The vertical singlet–triplet gap of 2-pyrone, by partitioning

2-Pyrone, C₅H₄O₂, is the planar ring O–C(O)–CH–CH–CH–CH, numbered 1 to 6 in that order, with O7 on C2. The ring atoms lie on a circle in the yz plane, with z pointing from its centre to O1 and numbers increasing from +z towards +y, and outside bonds are radial. It has O1–C2 = 1.39, C2–C3 = 1.47, C3–C4 = 1.36, C4–C5 = 1.44, C5–C6 = 1.36, C6–O1 = 1.33, C2–O7 = 1.20 and C–H = 1.09 Å. Ĥ is the Coulomb Hamiltonian of 8 π electrons (42 more are frozen) in 7 orbitals: π₁² π₂² π₃² π₄² of Hartree–Fock (RHF) in cc-pVDZ, and the 3 virtual π combinations closest to the STO-3G space. Its rounded integrals define a finite-basis problem, not the continuum one. Energies are in mEh, with totals counted from E(RHF) = −341.398 Eh. The Fock levels are π₁ −665 (57% on O1), π₂ −517 (50% on O7), π₃ −456 (35% on C4), π₄ −330 (28% on C3), π₅ 162 (30% on C4), π₆ 251 (32% on C2) and π₇ 402. Percentages are uncertified weights of orbitals on atoms and, below, of vectors in excitations i → a of the RHF determinant (only the largest are listed). The active orbitals are then relaxed to minimize the mean energy of the two states below (CASSCF), and keep their names.

Bound G = E(triplet) − E(singlet) between the lowest states of each spin in these orbitals (labels in Cs), from growing sets of perturbatively selected configurations. Bounds are rounded outwards. Widths are taken from the printed bounds; other table entries, intermediate steps and diagnostics use unrounded values.

As an exception, the bounds on G come from the printed bounds on the two energies. The Ritz bound U is rounded up.

Each set starts from the heaviest configuration in its spin's lowest state, as found by an untimed diagonalization. The kept configurations give a Ritz bound U, with residual r. Replacing Ĥ's block among the others by anything smaller gives a lower bound, as a small Schur complement. Two choices are a flat floor q, and a scaled diagonal U + κ(D − U), with D each configuration's mean energy. The best q and κ are found from that whole block, and proved by Cholesky factorizations. For small r, the scaled bound is usually about U − e₂/κ, where e₂ = Σr²/(D − U) is the second-order correction.

The singlet (490 ¹A′ states) starts from RHF's occupations. Its largest second-order terms are 7.52 (π₄² → π₅²), 5.75 (π₃² → π₅²) and 5.26 (π₃ π₄ → π₅ π₇). With a residual norm of 251.46 and q = 155, the flat bound is 79.32 − √(75.68² + 251.46²) ≈ −183.3.
kept | ms | U | ‖r‖ | q | flat bound | e₂ | κ | scaled bound | state that limits κ
1 | 54 | 3.7 | 251 | 155 | −183.3 | 68.0 | 0.26 | −151.6 | 21% π₄² → π₅²
5 | 51 | −12.7 | 234 | 164 | −176.0 | 51.8 | 0.35 | −126.2 | 19% π₄ → π₅
15 | 52 | −40.0 | 188 | 183 | −161.1 | 31.0 | 0.42 | −110.1 | 12% π₄² → π₅ π₆
44 | 54 | −65.4 | 121 | 296 | −110.5 | 10.4 | 0.50 | −87.9 | 12% π₂ π₃ π₄ → π₅² π₆
106 | 61 | −74.9 | 69.2 | 573 | −83.4 | 2.66 | 0.56 | −80.2 | 6.6% π₂ π₃ π₄ → π₅² π₆
221 | 100 | −77.55 | 33.2 | 695 | −79.14 | 0.556 | 0.65 | −78.48 | 8.7% π₁ π₂ π₄ → π₅ π₆ π₇
With 106 kept, the scaled bound is 2.0 under the uncertified −78.183, and the flat one 5.2. Plain U − e₂ is no bound: with 1 kept it gives −64.3, above that −78.183.

The triplet (588 ³A′ states) starts from π₄ → π₅. Left outside is a state that is 43% π₃ → π₅, too low for a useful κ. With a residual norm of 239.77 and q = 111, the flat bound is 127.08 − √(16.08² + 239.77²) ≈ −113.3.
kept | ms | U | ‖r‖ | q | flat bound | e₂ | κ | scaled bound | state that limits κ
1 | 45 | 143.2 | 240 | 111 | −113.3 | – | – | – | 43% π₃ → π₅
5 | 81 | 112.5 | 233 | 225 | −72.9 | 66.3 | 0.26 | −33.2 | 42% π₂ → π₅
16 | 78 | 92.5 | 210 | 331 | −34.7 | 43.4 | 0.38 | −2.0 | 22% π₄² → π₅ π₆
50 | 75 | 64.7 | 159 | 391 | −12.2 | 22.1 | 0.47 | 15.5 | 12% π₂ π₃ π₄ → π₅ π₆²
121 | 90 | 46.7 | 106 | 434 | 13.5 | 7.94 | 0.58 | 31.7 | 8.4% π₂ π₃ → π₅ π₆
265 | 160 | 38.9 | 46.2 | 461 | 32.7 | 1.18 | 0.68 | 36.9 | 6.9% π₁ π₂ π₃ → π₅ π₇²
With 121 kept, the scaled bound is 5.8 under the uncertified 37.520, and the flat one 24. Plain U − e₂ is no bound: with 5 kept it gives 46.2, above that 37.520. Ignoring the signs outside the kept 121, as Gershgorin's discs do, would cut κ from 0.58 to −0.70.

Row by row, with the better lower bound, G lies in [−117.0, 294.8], [−20.5, 238.7], [38.0, 202.6], [80.9, 152.6], [106.6, 126.9] and [114.45, 117.38]. The last is [3.114, 3.195] eV, with a width of 2.5% of the uncertified |G| = 115.7 mEh. In this space the singlet is lower, as row 3 is the first to show.